O(3) quantum rotors on the lattice of corner-sharing octahedra

Each site of the infinite lattice of corner-sharing octahedra (the anion sites of a cubic perovskite) has a unit vector n with 3 components, whose squared angular momentum L² has levels l(l + 1). A site has 8 neighbours.
H = ½ Σ L_i² − ½ Σ_⟨ij⟩ n_i·n_j.
Bound the ground-state energy per site, e.

Bounds are rounded outwards (lower ones down, upper ones up). Gaps come from the printed bounds.

Write the coupling as −2n·γn, where the matrix γ has 1/8 on bonds. Then −1 ≤ γ ≤ 1, and dropping L² gives e ≥ −2. Next give each bond the share |γ_ij| of its ends' kinetic energy. Its ground state is rotation invariant, and there it is |γ_ij| times the pendulum L² − 4 cos θ, with cos θ = n_i·n_j, which is tridiagonal on the zonal harmonics C_l, since cos θ C_l = ((l + 1)C_(l+1) + l C_(l−1))/(2l + 1). Its off-diagonal entries are negative, so putting any positive numbers in place of the C_l bounds it by the least ratio of a row's value to its C_l. Successive ratios C_l/C_(l−1) = 0.427, 0.218, 0.151, 1, 1, … give at least −1.708. The shares add up to ½ per site, so e ≥ −0.854.

Completing a square gives L_i² ≥ div F_i − F_i² for any tangent field F_i. For a matrix B = b(γ), let F_i be the part of (Bn)_i tangent to the sphere, and s = n_i·(Bn)_i. Then L_i² ≥ 2(B_ii − s) + s² − (Bn)_i², and s² − 2s ≥ −1. What is left of H is a quadratic form in unit vectors, which its extreme eigenvalue bounds, so
e ≥ tr b − 1/2 − ½ max(b² + 4γ),
with the trace taken per site and the maximum over −1 ≤ γ ≤ 1. Closed walks give tr γ² = 8/8² = 1/8, tr γ³ = 16/8³ = 1/32, tr γ⁴ = 168/8⁴, tr γ⁵ = 720/8⁵ and tr γ⁶ = 5408/8⁶, while tr γ = 0.
b = 1.74 − 1.15γ has tr b = 1.74 and b² + 4γ = 3.0276 − 0.002γ + 1.3225γ² ≤ 4.353, so e ≥ −0.937.
b = 2 − 1.12γ − 0.7γ² has tr b = 1.9125 and b² + 4γ = 4 − 0.48γ − 1.5456γ² + 1.568γ³ + 0.49γ⁴ ≤ 4.033, so e ≥ −0.604.
b = 2 − 1.03γ − 0.53γ² − 0.33γ³ has tr b ≈ 1.92344 and b² + 4γ = 4 − 0.12γ − 1.0591γ² − 0.2282γ³ + 0.9607γ⁴ + 0.3498γ⁵ + 0.1089γ⁶ ≤ 4.013, so e ≥ −0.584.
The spherical model's b = √(4 − 4γ) has tr b ≥ 1.9575 by Gauss quadrature, so e ≥ −0.543, which is the spin-wave energy less 1/2.

From above, independent rotors with |ψ|² = exp(κ cos θ) have ⟨cos θ⟩ = m(κ) = coth κ − 1/κ and energy ¼κm − 2m². At κ = 3.3, m = 0.6997 and e ≤ −0.401. If |ψ|² is the distribution of the directions of correlated Gaussian vectors, the bound is only −0.246.

The table collects the lower bounds, by the degree of b. Gaps to −0.401 are relative to the best trial state's |e|, 0.401.
method | e ≥ | gap | seconds
single bonds | −0.854 | 113% | –
degree 1 | −0.937 | 134% | 0.005
degree 2 | −0.604 | 51% | 0.009
degree 3 | −0.584 | 46% | 0.01
degree 5 | −0.552 | 38% | 0.02
degree 8 | −0.544 | 36% | 0.07
square root | −0.543 | 35% | 0.1
So −0.543 ≤ e ≤ −0.401. Second-order perturbation theory gives −(4 × 1/4)/6 ≈ −0.167, above a trial state. Spin waves give −2 + 1.958 ≈ −0.04, above a trial state.

With N components, the coupling scaled as N(N − 1), and the better lower bound's gap relative to the size of the upper bound:
N | factor | e ≥ (bonds) | e ≥ (square root) | e ≤ | state | gap
2 | 1/3 | −0.298 | −0.227 | −0.153 | product | 48%
5 | 10/3 | −2.75 | −1.52 | −1.19 | product | 28%
9 | 12 | −9.65 | −4.88 | −3.97 | product | 23%
16 | 40 | −31.76 | −15.28 | −13.24 | Gaussian | 15%
32 | 496/3 | −130.20 | −60.65 | −56.48 | Gaussian | 7.4%